Weighted clusters for the SU(3) Heisenberg model on the checkerboard lattice, J = (1, 0.2)

SU(3) spins, each with three colours, sit on the infinite checkerboard lattice (a square lattice with both diagonals in every other square). Its 2D cell has two sites (A1, A2), and A2(1,0) is A2 shifted by (1,0) cells. Each cell's six bonds form two symmetry classes:
class 1, J₁ = 1: A1–A2, A1–A2(1,0), A1–A2(0,1), A1–A2(1,1) (making a connected net)
class 2, J₂ = 0.2: A1–A1(0,1), A2–A2(1,0) (making chains)
H = Σ J Pᵢⱼ counts each bond once. Pᵢⱼ swaps two sites' colours. Bound the ground-state energy per site, e.

Bounds are rounded outwards (lower ones down, upper ones up), and a tiny safety margin can shift even round values. Unless stated otherwise, gaps and percentages come from the printed numbers.

Let p₁, p₂ be the means of ⟨P⟩ over each class. Then e = 2p₁ + 0.2 p₂. The contents of Young diagrams with at most three rows show 4p₁ ≥ −2 on a four-arm star (A1, A2, A2(1,0), A2(0,1), A2(1,1)) and 4p₁ + 2p₂ ≥ −2 on a six-arm star (A1, A2, A1(0,1), A1(0,−1), A2(1,0), A2(0,1), A2(1,1)). Multiplying by 0.4 and 0.1 and summing gives e ≥ −1.0000.

Any state bounds e from above. These repeat a unit along the given cell vectors, perhaps with commuting or disjoint gates on top, so that interval arithmetic can evaluate them on the infinite lattice.
optimized unit | repeated by | e ≤
four unentangled spins | (1,0) (0,2) | 0.1 + 10⁻⁶
two 9-site clusters | (3,0) (0,3) | −0.3914
two 9-site clusters joined by six 3-site gates | (3,0) (0,3) | −0.4710

For Anderson's cluster bound, spread one cell's total couplings, 4 for p₁ and 0.4 for p₂, over the matching terms in a cluster, to make an operator W. Averaged over its symmetry copies, ⟨W⟩ = 2e in the ground state, so e ≥ λ/2 for its lowest eigenvalue λ. The weights can be tuned, and other terms added with weights that cancel over equivalent places, since neither changes that average. These are five of 38 clusters tried with tuned weights, each the best trade-off of bound and simplicity in its size range, except III, picked as a weaker contrast:
I, A1 with four of its six neighbours: A1, A2, A2(1,0), A1(0,−1), A2(0,1)
II, A1 with its six neighbours: A1, A1(0,1), A1(0,−1), A2, A2(1,0), A2(0,1), A2(1,1)
III, a tetrahedron with four of its twelve neighbours: A1, A2, A1(0,−1), A2(1,0), A1(0,1), A2(−1,0), A1(0,−2), A2(2,0)
IV, A1 with its six neighbours and two further sites: A1, A2, A2(1,0), A1(0,−1), A2(0,1), A2(1,1), A1(0,1), A1(−1,0), A1(−1,−1)
V, A1 with its six neighbours and four further sites: A1, A2, A2(1,0), A1(0,−1), A2(0,1), A2(1,1), A1(0,1), A1(−1,0), A1(−1,−1), A2(−1,0), A1(−1,1)

The table has certified lower bounds on e, with the number of free weights in brackets. The gap is from a row's best bound to the best trial state's energy, relative to 1.2043, that state's depth below the infinite-temperature energy 11/15.
cluster | sites | bonds by class | equal weights | tuned weights | added pair terms | added three-site terms | gap | seconds
I | 5 | 5+2 | −1.0979 | −0.9723 (5) | none free | −0.9723 (8) | 42% | 0.2
II | 7 | 8+4 | −0.9511 | −0.8730 (2) | none free | −0.8696 (4) | 33% | 0.3
III | 8 | 4+6 | −1.0349 | −1.0001 (1) | none free | none free | 44% | 0.4
IV | 9 | 11+5 | −1.0148 | −0.8039 (14) | −0.7653 (28) | −0.7265 (90) | 21% | 6
V | 11 | 14+7 | −0.9248 | −0.7540 (19) | −0.7272 (47) | not run | 21% | 18
On IV, tuned weights close 39% of the gap from −1.0148, added pair terms 7.1% and added three-site terms 7.1%. The 7 sites of II beat the 8 of III by 0.1305.

Number the sites of IV from 1 to 9. Each row's terms share its weight evenly.
for | terms | equal weight | mean in a ground state of that W | tuned weight
p₁ | 1–2 | 4/11 | 0.158 | 0.853
p₁ | 1–3 | 4/11 | −0.845 | 0.36
p₁ | 1–5 | 4/11 | 0.065 | 0.6
p₁ | 1–6 | 4/11 | −0.248 | 0.434
p₁ | 2–4 | 4/11 | −0.073 | 0.336
p₁ | 2–8 | 4/11 | −0.735 | 0.347
p₁ | 2–9 | 4/11 | −0.927 | 0.279
p₁ | 3–4 | 4/11 | −0.869 | 0.208
p₁ | 5–7 | 4/11 | −0.801 | 0.228
p₁ | 5–8 | 4/11 | −0.416 | 0.146
p₁ | 6–7 | 4/11 | −0.760 | 0.209
p₂ | 1–4 | 0.08 | −0.705 | 0.111
p₂ | 1–7 | 0.08 | 0.722 | 0.093
p₂ | 2–3 | 0.08 | 0.645 | 0.183
p₂ | 5–6 | 0.08 | −0.607 | 0.044
p₂ | 8–9 | 0.08 | −0.650 | −0.031
Equal weights let p₁ be −0.927 on 2–9 but 0.158 on the equivalent 1–2. Tuning gives these two terms the weights 0.28 and 0.85, and both means become −0.435 in a mixture of the tuned W's lowest states. For the Young diagrams [3,3,3], [4,3,2], [5,2,2], [5,3,1], [4,4,1], W's lowest levels are −1.6078, −1.6074, −1.5488, −1.4745, −1.4292, and no other sector goes below the least of them. With these rounded weights, interval Cholesky factorization proves W ≥ −1.6079, so e ≥ −0.8040. The table's −0.8039 comes from a separate certificate, with the weights tuned to seven decimals.

That optimum still tells apart operators that the lattice makes equivalent. Added terms equalize the sets (a), (b) and (c) in turn.
set | added terms | mean just before its turn | weight
(a) | P on 1–9 | 0.478 | 0.107
(a) | P on 2–6 | 0.273 | 0.033
(a) | P on 3–5 | −0.030 | −0.065
(a) | P on 4–8 | −0.092 | −0.041
(a) | P on 7–8 | −0.221 | −0.034
(b) | P on 1–8 | 0.659 | 0.045
(b) | P on 2–5 | 0.466 | 0.045
(b) | P on 3–6 | 0.117 | −0.072
(b) | P on 4–9 | 0.189 | −0.018
(c) | P on 2–7 | 0.433 | 0.058
(c) | P on 3–7 | 0.213 | −0.028
(c) | P on 3–8 | 0.299 | −0.036
(c) | P on 3–9 | 0.338 | 0.011
(c) | P on 4–5 | 0.310 | −0.007
(c) | P on 4–6 | 0.339 | −0.001
(c) | P on 5–9 | 0.379 | 0.034
(c) | P on 6–8 | 0.264 | −0.031
The 16 earlier weights are now 0.786, 0.516, 0.606, 0.496, 0.387, 0.3, 0.242, 0.19, 0.184, 0.137, 0.156, 0.173, 0.105, 0.129, 0.006, −0.013. With this rounding, W ≥ −1.5312, so e ≥ −0.7656, a gain of 0.0384. With unrounded weights, the three steps bring 61%, 28% and 11% of the gain. The table's −0.7653 comes from a separate certificate, with the weights tuned to seven decimals.

The best lower bound is the table's entry for IV with added three-site terms, whose certificate isn't printed. So −0.7265 ≤ e ≤ −0.4710, which is 0.5710 to 0.8265 below the unentangled state's 0.1. Diagonalizing 10 sites with periods (2,−1) (1,2) gives an uncertified −0.5057.
uncertified mean | optimum of cluster IV | best trial state | difference × coefficient in e
p₁ | −0.3924 | −0.2769 | 0.2310
p₂ | 0.2917 | 0.4143 | 0.0245
The last column adds up to 0.2555, which is cluster IV's gap.

Retuning cluster IV, without added terms, at other values of J₂ gives these bounds, beside its uncertified means:
J₂ | e ≥ | p₁ | p₂
−0.4 | −1.1753 | −0.43 | 0.78
−0.2 | −1.0254 | −0.44 | 0.71
0 | −0.8927 | −0.45 | 0.59
0.4 | −0.7537 | −0.41 | 0.19
0.6 | −0.7266 | −0.39 | 0.08
1 | −0.7501 | −0.21 | −0.32
Used as a trial state at another J₂, the original ground state has energy e + (p₂)(J₂ − 0.2), which can't be below that row's bound. Since e ≤ −0.4710, J₂ = 1 gives p₂ ≥ (−0.7501 + 0.4710)/0.8 ≥ −0.349.